Casimir bounds for Fe₄ as a three-armed star

All 4 sites are Fe³⁺ (s = 5/2). H = Σ J Sᵢ·Sⱼ over 3 bonds (model values, cm⁻¹):
J = 20 on 1–2
J = 10 on 1–3, 1–4
Bound E₀, the lowest of its 1296 energies, by splitting H into solvable pieces.

Bounds are rounded outwards (lower ones down, upper ones up). Gaps, the slack and its shares come from the printed numbers.

If H is a sum of pieces, E₀ is at least the sum of their lowest eigenvalues. S(A) sums the spins on the sites A, so S(A)² = Σ s(s+1) + 2Σ Sᵢ·Sⱼ. Two such spins of sizes a and b, coupled to c (written a ⊗ b → c), have S(A)·S(B) = [c(c+1) − a(a+1) − b(b+1)]/2. Images are under (3 4).

Minimizing each bond, E₀ ≥ −20×(5/2)×(5/2 + 1) − 2×10×(5/2)×(5/2 + 1) = −350. That would need S₁·S(2,3,4) = −3×8.75 = −26.25, below its minimum −21.25.

A star is a site with some of its neighbours. A linear program shares the couplings among stars:
  10 S₁·S(2,3) ≥ −10×(5/2)×(5 + 1) = −150; likewise S₁·S(2,4)
Pairs in several pieces get their full J: 2×10 = 20 on 1–2 (and pairs equivalent by symmetry). So E₀ ≥ −2×150 = −300.

Any state's mean energy bounds E₀ from above. A collinear state with 2, 3, 4 down satisfies every bond and gives −125 − 2×62.5 = −250. In a coupled state Sᵢ acts as gᵢS(A) (projection theorem), with g = 1 at first. Joining A to B adds the energy K times the product S(A)·S(B), where K = Σ J gᵢgⱼ over the bonds between them:
  Align S(2,3,4) to 15/2: g = 1/3.
  S₁ with S(2,3,4), 5/2 ⊗ 15/2 → 5: product (30 − 8.75 − 63.75)/2 = −21.25, K = 20×(1/3) + 2×10×(1/3) = 40/3, energy −850/3.
So E₀ ≤ −850/3, with S = 5.

method | certified E₀ | relative gap to −286.36
3 bonds | ≥ −350.00 | 22%
+ 4 stars | ≥ −300.00 | 4.8%
+ mixtures of S(A)², S(B)², S(A)·S(B) (<0.1 s) | ≥ −300.00 | 4.8%
SDP, ⟨O†O⟩ ≥ 0 for O linear in the spins (4 moments, <0.1 s) | ≥ −350.01 | 22%
SDP, O quadratic (17 moments, <0.1 s) | ≥ −286.48 | 0.042%
collinear | ≤ −250.00 | 13%
coupled | ≤ −283.33 | 1.1%
diagonalization (blocks ≤ 24, <0.1 s) | −286.37 to −286.36 | 0

Uncertified ⟨Sᵢ·Sⱼ⟩, averaged over images, in the ground state (coupled state in brackets): −7.61 (−7.08) on 1–2, −6.71 (−7.08) on 1–3. The last split's slack, −286.36 + 300 = 13.64, divides among its pieces by how far their means in that state (from unrounded correlations) exceed their minima:
piece | mean | minimum | share with images
10 S₁·S(2,3) | −143.18 | −150 | 100%

Diagonalization finds S = 5 for the ground state. It puts other total spins, led by 4, above −262.60, so at least 23.76 cm⁻¹ higher.